Order of two Bloch levels at k = (0, 1, 0) in a base-centred orthorhombic lattice with space group Cmcm

A particle in the infinite continuum has H = −∇² + V, with

V = 0.5 C₁ + 0.5 C₂ + 0.2 C₃
C₁ = cos x cos y
C₂ = cos x sin y sin z
C₃ = cos 2z

The coordinates are the phases bᵢ·r of the conventional cell's reciprocal basis, so ∇² = ∂x² + 0.75∂y² + 1.25∂z², with energies in units of ħ²b₁²/2m. Reciprocal vectors G = (h, j, l) have integer entries with h + j even, and |G|² = h² + 0.75j² + 1.25l².

At Bloch vector k = (0, 1, 0), sector A is even under (x, y, z) → (−x, y, z) and (x, y, −z + π), and odd under (x, −y, z + π). Sector B is even under (−x, y, z), (x, −y, z + π) and (x, y, −z + π). Bound their lowest levels, E_A and E_B, and Δ = E_B − E_A.

Bounds are rounded outwards (lower ones down, upper ones up). Percentages, and bounds on Δ for this V, come from the printed numbers.

Term by term V ≥ −(0.5×1 + 0.5×1 + 0.2×1) = −1.2, and subdividing the cell proves V ≥ v = −0.908.

Sector A has symmetrized waves of kinetic energy 0.75, 2, 2.25, …, of which ten are needed.

function | kinetic energy t | mean square
f₁ = sin y | 0.75 | 1/2
f₂ = cos y sin z | 2 | 1/4
f₃ = cos x sin z | 2.25 | 1/4
f₄ = cos x sin 2y | 4 | 1/4
f₅ = cos 2x sin y | 4.75 | 1/4
f₆ = cos x cos 2y sin z | 5.25 | 1/8
f₇ = sin y cos 2z | 5.75 | 1/4
f₈ = cos 2x cos y sin z | 6 | 1/8
f₉ = cos 2x sin y cos 2z | 9.75 | 1/8
f₁₀ = cos x sin 3z | 12.25 | 1/4

C₁f₁ = (1/2) f₄
C₂f₁ = (1/2) f₃ − (1/2) f₆
C₃f₁ = f₇
Vf₁ = 0.25 f₃ + 0.25 f₄ − 0.25 f₆ + 0.2 f₇
C₁f₃ = (1/2) f₂ + (1/2) f₈
C₂f₃ = (1/4) f₁ + (1/4) f₅ − (1/4) f₇ − (1/4) f₉
C₃f₃ = −(1/2) f₃ + (1/2) f₁₀
Vf₃ = 0.125 f₁ + 0.25 f₂ − 0.1 f₃ + 0.125 f₅ − 0.125 f₇ + 0.25 f₈ − 0.125 f₉ + 0.1 f₁₀

So f₁ has energy θ = 0.75, and squared couplings (after normalization) w₃ = 0.25²/2 = 0.03125, w₄ = 0.25²/2 = 0.03125, w₆ = 0.25²/4 = 0.015625 and w₇ = 0.2²/2 = 0.02. Orthogonal to f₁ and f₃, H ≥ t + v ≥ 2 − 0.908 = 1.092. So E = 0.7019 is a lower bound if the Schur complement of H − E on f₁ and f₃ is nonnegative. Each other function lowers that by at most the product of its couplings over t + v − E, which leaves 1/2 × [[a, b], [b, c]], with
a = 0.0481 − 0.03125/2.3901 − 0.015625/3.6401 − 0.02/4.1401 ≥ 0.0259
c = 0.72405 − 0.03125/0.3901 − 0.0078125/3.1401 − 0.0078125/4.1401 − 0.015625/4.3901 − (1/256)/8.1401 − 0.005/10.6401 ≥ 0.63505
|b| = |0.125 + 0.0125/4.1401| ≤ 0.12802
As a > 0 and ac ≥ b², E_A ≥ 0.7019. From above, f₁ + u f₃ has energy (0.75 + 0.25 u + 1.075 u²)/(1 + 0.5 u²), and u = −0.18 gives E_A ≤ 0.7281.

Sector B starts at t = 0.75, 1, 2, …, of which nine are needed.

function | t | mean square
g₁ = cos y | 0.75 | 1/2
g₂ = cos x | 1 | 1/2
g₃ = sin y sin z | 2 | 1/4
g₄ = cos x cos 2y | 4 | 1/4
g₅ = cos 2x cos y | 4.75 | 1/4
g₆ = cos x sin 2y sin z | 5.25 | 1/8
g₇ = cos y cos 2z | 5.75 | 1/4
g₈ = cos 2x sin y sin z | 6 | 1/8
g₉ = cos x cos 2z | 6 | 1/4

C₁g₁ = (1/2) g₂ + (1/2) g₄
C₂g₁ = (1/2) g₆
C₃g₁ = g₇
Vg₁ = 0.25 g₂ + 0.25 g₄ + 0.25 g₆ + 0.2 g₇
C₁g₂ = (1/2) g₁ + (1/2) g₅
C₂g₂ = (1/2) g₃ + (1/2) g₈
C₃g₂ = g₉
Vg₂ = 0.25 g₁ + 0.25 g₃ + 0.25 g₅ + 0.25 g₈ + 0.2 g₉

Here θ = 0.75, and w₂ = 0.25² = 0.0625, w₄ = 0.25²/2 = 0.03125, w₆ = 0.25²/4 = 0.015625 and w₇ = 0.2²/2 = 0.02. Keeping g₁ and g₂, with E = 0.558 below 2 − 0.908:
a = 0.192 − 0.03125/2.534 − 0.015625/3.784 − 0.02/4.284 ≥ 0.1708
c = 0.442 − 0.03125/0.534 − 0.03125/3.284 − 0.035625/4.534 ≥ 0.3661
b = 0.25
As a > 0 and ac ≥ b², E_B ≥ 0.558. From above, g₁ + u g₂ has energy (0.75 + 0.5 u + u²)/(1 + u²), and u = −0.62 gives E_B ≤ 0.596.

So far −0.1701 ≤ Δ ≤ −0.1059, which already puts B lower. Now let P project on a sector's n functions of least kinetic energy, listed above or not. Ritz's upper bound ignores the rest. Schur's lower bound keeps the couplings to them, but lowers V to −0.908 among them. Aronszajn's lowers W = V + 0.908 ≥ 0 to WP(PWP)⁻¹PW, and also bounds the second level, which Temple's inequality needs.

sector | n | Ritz (upper) | Schur | Aronszajn | Temple | (upper − best lower)/splitting | time
A | 1 | 0.750 | 0.680 | 0.685 | 0.463 | 48% | 5 ms
A | 3 | 0.728 | 0.703 | 0.704 | 0.655 | 18% | 4 ms
A | 7 | 0.70914 | 0.70886 | 0.70887 | 0.70753 | 0.20% | 5 ms
A | 18 | 0.708929 | 0.708897 | 0.708897 | 0.708597 | 0.023% | 5 ms
A | 40 | 0.70889979 | 0.70889977 | 0.70889977 | 0.70889956 | 1.5×10⁻⁵% | 8 ms
B | 1 | 0.75 | 0.00 | 0.06 | −1.17 | 505% | 4 ms
B | 3 | 0.589 | 0.568 | 0.569 | 0.455 | 15% | 5 ms
B | 7 | 0.5747 | 0.5717 | 0.5718 | 0.5504 | 2.1% | 4 ms
B | 16 | 0.572213 | 0.572195 | 0.572195 | 0.571835 | 0.013% | 6 ms
B | 36 | 0.57219616 | 0.57219614 | 0.57219614 | 0.57219599 | 1.5×10⁻⁵% | 7 ms

Hence −0.13670365 ≤ Δ ≤ −0.13670361, and B is lower. Among all the levels at this k (uncertified), E_A is band 2 and E_B is band 1.

First-order perturbation theory gives Δ = 0, missing the splitting. Second order gives 0.75 − 0.03125/1.5 − 0.03125/3.25 − 0.015625/4.5 − 0.02/5 ≈ 0.7121 for A, which is provably too high, by about 2.3% of |Δ|. For B it gives 0.75 − 0.0625/0.25 − 0.03125/3.25 − 0.015625/4.5 − 0.02/5 ≈ 0.4829, which is provably too low, by about 65% of |Δ|.

With λV in place of V, the two unrounded second-order sums predict Δ ≈ −0.2292 λ².

λ | predicted | certified Δ
−1 | −0.229 | [−0.140, −0.139]
0.25 | −0.0143 | [−0.0135, −0.0134]
0.5 | −0.0573 | [−0.0471, −0.0470]
1 | −0.229 | [−0.137, −0.136]
2 | −0.917 | [−0.306, −0.305]
4 | −3.67 | [−0.412, −0.411]